Bounds from concavity in the Kondo lattice model on the distorted diamond chain at n = 8/9

Spin-½ electrons move on an infinite one-dimensional lattice with sites A, B and C in each cell. Each site i also has a localized spin ½, labelled i′. Each cell's bonds, with the far end's cell offset in brackets, are of two types:
  α (strong sides): A–B, C–A(1), with t = 1
  β (weak sides): A–C, B–A(1), with t = 0.7
Coordination numbers are 4 for A, and 2 for B and C.

  H = −Σ_bonds t T_ij + Σ_sites J_K S_i·S_i′,

with T_ij = Σ_σ (c†_iσ c_jσ + h.c.), n_i = n_i↑ + n_i↓ and S_i the spin at i. Here J_K = −4. There are n = 8/9 electrons per site, or 8/3 per cell, and e is the ground-state energy per site. Let x = 0.7 be the hopping on the β bonds. What do energy bounds at other values of x prove about w = ⟨∂H/∂x⟩ per site, in any ground state at x = 0.7?

Bounds on e and w are rounded outwards (lower ones down, upper ones up). Gaps come from the printed numbers.

Here w = −(2/3)⟨T_ij on β bonds⟩, averaged over equivalent terms. The ground state at x = 0.7 is a trial state at any other x, so e(x) ≤ e(0.7) + (x − 0.7)w. A lower bound at a larger x therefore limits w from below, and one at a smaller x from above.

Lower bounds come from Anderson's argument. In a symmetry-averaged state equivalent terms have equal means, so one cell of H − μ Σ n_i has the same mean as any cluster operator h with the same total coefficient for each type of term. That mean is at least the lowest level of h over all particle numbers. The equivalent sites are B ~ C. The coefficients are optimized on the sites A0 B0 A1, and then on A0 B0 C0 A1 B1, there with T_ij and S_i·S_j allowed on further pairs, in 8 s a point. Sites are named by position, so B1 is site B of cell 1. Upper bounds are from matrix-product states of bond dimension up to 56. The gap between the two is given relative to the energy that the upper bound gains over uncorrelated sites, filled at random so as to minimize just the on-site terms.

At x = 0.7, with sites numbered from 1 as listed, the coefficients on three sites, at μ = −0.82, round to
  h = −2 T_12 − 1.4 T_23 − 2.95 S_1·S_1′ − 1.05 S_3·S_3′ − 8 S_2·S_2′ + 0.66 n_1 + 0.16 n_3 + 1.64 n_2.
With 0, 1, 2, … electrons the lowest levels are about 0.00, −2.67, −3.856, −3.857, −3.23, −0.21, 4.92. The proved minimum gives e ≥ [−3.8566 − 0.82 × 8/3]/3 ≥ −2.015.

At x = 1.4, the coefficients on three sites, at μ = −0.89, round to
  h = −2 T_12 − 2.8 T_23 − 0.99 S_1·S_1′ − 3.01 S_3·S_3′ − 8 S_2·S_2′ + 0.12 n_1 + 0.77 n_3 + 1.78 n_2.
The levels are about 0.00, −3.57, −5.487, −5.484, −4.83, −0.82, 5.34. The proved minimum gives e ≥ [−5.4867 − 0.89 × 8/3]/3 ≥ −2.621. Keeping more decimals of the minimum gives −2.620.

The table's other lower bounds, including all those on 5 sites, come from separate certificates that are not shown. Unless stated otherwise, what follows uses the better lower bound in each row.
x | lower bound, 3 sites | lower bound, 5 sites | upper bound | uncorrelated sites | gap
0 | −1.676 | −1.458 | – | – | –
0.175 | −1.708 | −1.482 | – | – | –
0.35 | −1.789 | −1.534 | −1.482 | −0.889 | 8.8%
0.525 | −1.893 | −1.597 | – | – | –
0.7 | −2.015 | −1.677 | −1.565 | −0.889 | 17%
1.05 | −2.298 | −1.902 | – | – | –
1.4 | −2.620 | −2.221 | −1.949 | −0.889 | 26%
2.1 | −3.329 | −2.994 | – | – | –
2.8 | −4.095 | −3.813 | – | – | –

The chords from x = 0.7 are:
  to 0: w ≤ (−1.565 + 1.458)/0.7 ≤ −0.152
  to 0.175: w ≤ (−1.565 + 1.482)/0.525 ≤ −0.158
  to 0.35: w ≤ (−1.565 + 1.534)/0.35 ≤ −0.088
  to 0.525: w ≤ (−1.565 + 1.597)/0.175 ≤ 0.183
  to 1.05: w ≥ (−1.902 + 1.565)/0.35 ≥ −0.963
  to 1.4: w ≥ (−2.221 + 1.565)/0.7 ≥ −0.938
  to 2.1: w ≥ (−2.994 + 1.565)/1.4 ≥ −1.021
  to 2.8: w ≥ (−3.813 + 1.565)/2.1 ≥ −1.071
So −0.938 ≤ w ≤ −0.158, from x = 1.4 and 0.175. The trial state has −0.326 (uncertified). With three sites the range is −1.205 to 0.159. The short chord to 1.05 is not the best, and over so small a step the gap 0.112 amounts to 0.32 in w.

At x = 0.35 the best chords go to 0.7 and 0: w ≥ (−1.677 + 1.482)/0.35 ≥ −0.558 and w ≤ (−1.482 + 1.458)/0.35 ≤ −0.068, against −0.150 in the trial state.
At x = 1.4 the best chords go to 2.8 and 0.525: w ≥ (−3.813 + 1.949)/1.4 ≥ −1.332 and w ≤ (−1.949 + 1.597)/0.875 ≤ −0.402, against −0.711 in the trial state.
These two ranges overlap, so they do not prove that w changes at all. Concavity also fills in the table: e(0.875) is at least the average of −1.677 and −1.902, so at least −1.790, and at most −1.565 + 0.175 × (−0.158) ≤ −1.592.